A quantum dot of eleven unit cubes in three layers

Layer 1:
· A · · ·
· · · B C
· · · · ·

Layer 2:
· D · · ·
E F G H ·
I · J · ·

Layer 3:
· · · · ·
· · · · ·
· · K · ·

Layers are stacked along z, with x to the right and y up the page. Bound the lowest eigenvalue λ of the continuum −∇² in the union of A to K, with ψ = 0 on its surface. Is the seven-point finite-difference eigenvalue a bound here?

Bounds are rounded outwards (lower ones down, upper ones up). Gaps come from the printed bounds.

Enlarging the dot lowers λ, so the enclosing 5×3×3 box gives λ ≥ π²(1/25 + 1/9 + 1/9) ≥ 2.588. The ball of the same volume 11, with a radius just under 1.3797, lies lower too (Faber–Krahn), so λ ≥ π²/1.3797² ≥ 5.184. Along a wall-to-wall chord of length ℓ, the kinetic energy is at least π²/ℓ² per unit probability. Summed over the axis-parallel chords through a point, 1/ℓ² is 1/16 + 1/4 + 1 = 21/16 in E, F, G and H; 1/4 + 1/4 + 1 = 3/2 in B, D and J; 1/4 + 1 + 1 = 9/4 in A, C, I and K. So λ ≥ 21π²/16 ≥ 12.95.

A plane section, which costs at least its own lowest level (certified separately), can replace two of the chords. Each cube then pays for its section and for the chord normal to it.

normal | sections and their lower bounds | a cheapest cube | λ ≥
x | ADF, GJK 9.58; BH, EI 12.33; C 19.73 | F: 9.58 + π²/16 | 10.19
y | BCEFGH 8.50; AD, JK 12.33; I 19.73 | E: 8.50 + π²/4 | 10.96
z | DEFGHIJ 7.11; BC 12.33; A, K 19.73 | D: 7.11 + π²/4 | 9.57

The inscribed 4×1×1 box EFGH gives λ ≤ 33π²/16 ≤ 20.36. A better trial state mixes the normalized ground states of four boxes, each extended by zero: u₁ on EFGH (4×1×1, level 20.36), u₂ on BH (1×1×2, level 22.21), u₃ on DF (1×2×1, level 22.21) and u₄ on GJ (1×2×1, level 22.21). Where they overlap, (∫uᵢuⱼ, ∫∇uᵢ·∇uⱼ) is (0.144, 1.87) for u₁u₂; (0.347, 4.51) for u₁u₃ and u₁u₄. These are rounded to the safe side, and ψ = 10u₁ + 2u₂ + 5u₃ + 5u₄ has ∫ψ² ≥ 229.16 and ∫|∇ψ|² ≤ 4212.14, so λ ≤ 18.39.

Hersch's method gives each shared face its own number p, and adds p∫ψ² over that face to the energy on one side and −p∫ψ² on the other, which changes nothing in total. Each cube then separates into intervals with these Robin coefficients at their ends (∞ at walls), and λ is at least the lowest cube's level. The table gives each interval's two coefficients and its ground state, with rounded constants and coordinates measured within the cube, and adds up the exact levels, each rounded down.

cube | x ends: ground state | y | z | level ≥
A | (∞, ∞): sin(πx) | (∞, ∞): sin(πy) | (∞, −2.2): sinh(2.14z) | 9.86 + 9.86 − 4.58 = 15.14
B | (∞, 2.2): sin(2.33x) | (∞, ∞): sin(πy) | (∞, −1.1): sinh(0.553z) | 5.41 + 9.86 − 0.31 = 14.96
C | (−2.2, ∞): sinh(2.14(1−x)) | (∞, ∞): sin(πy) | (∞, ∞): sin(πz) | −4.58 + 9.86 + 9.86 = 15.14
D | (∞, ∞): sin(πx) | (−1.1, ∞): sinh(0.553(1−y)) | (2.2, ∞): sin(2.33(1−z)) | 9.86 − 0.31 + 5.41 = 14.96
E | (∞, −1.1): sinh(0.553x) | (2.2, ∞): sin(2.33(1−y)) | (∞, ∞): sin(πz) | −0.31 + 5.41 + 9.86 = 14.96
F | (1.1, −0.1): cos(0.812x − 0.93) | (∞, 1.1): sin(2.06y) | (∞, ∞): sin(πz) | 0.65 + 4.24 + 9.86 = 14.75
G | (0.1, 0.7): cos(0.825x − 0.12) | (1.1, ∞): sin(2.06(1−y)) | (∞, ∞): sin(πz) | 0.67 + 4.24 + 9.86 = 14.77
H | (−0.7, ∞): sin(0.921(1−x)) | (∞, ∞): sin(πy) | (1.1, ∞): sin(2.06(1−z)) | 0.84 + 9.86 + 4.24 = 14.94
I | (∞, ∞): sin(πx) | (∞, −2.2): sinh(2.14y) | (∞, ∞): sin(πz) | 9.86 − 4.58 + 9.86 = 15.14
J | (∞, ∞): sin(πx) | (∞, −1.1): sinh(0.553y) | (∞, 2.2): sin(2.33z) | 9.86 − 0.31 + 5.41 = 14.96
K | (∞, ∞): sin(πx) | (∞, ∞): sin(πy) | (−2.2, ∞): sinh(2.14(1−z)) | 9.86 + 9.86 − 4.58 = 15.14

Hence λ ≥ 14.75, set by F, which beats the planes' 10.96. Subdividing tightens this. Each row below uses the optimal p on its grid for the lower bound, and Rayleigh–Ritz with piecewise triquadratic functions for the upper one. Graded parts grow as 1:3:5 from both ends.

parts per side | numbers p | functions | lower | upper | gap/upper | time
1 | 10 | 21 | 14.88 | 16.97 | 12% | 10 ms
2 equal | 172 | 387 | 15.44 | 16.74 | 7.8% | 50 ms
4 equal | 1744 | 4263 | 16.00 | 16.58 | 3.5% | 0.4 s
4 graded | 1744 | 4263 | 16.14 | 16.55 | 2.5% | 0.5 s
6 graded | 6300 | 15851 | 16.31 | 16.53 | 1.3% | 2.4 s

On a box, the seven-point Laplacian always underestimates λ. On this region it gives, in floating point:

spacing | inner points | eigenvalue | verdict
1/2 | 21 | 15.24 | too low
1/3 | 128 | 16.23 | too low
1/4 | 387 | 16.48 | inside the enclosure
1/6 | 1625 | 16.60 | too high
1/8 | 4263 | 16.61 | too high

It errs on both sides, so it is no bound of either kind.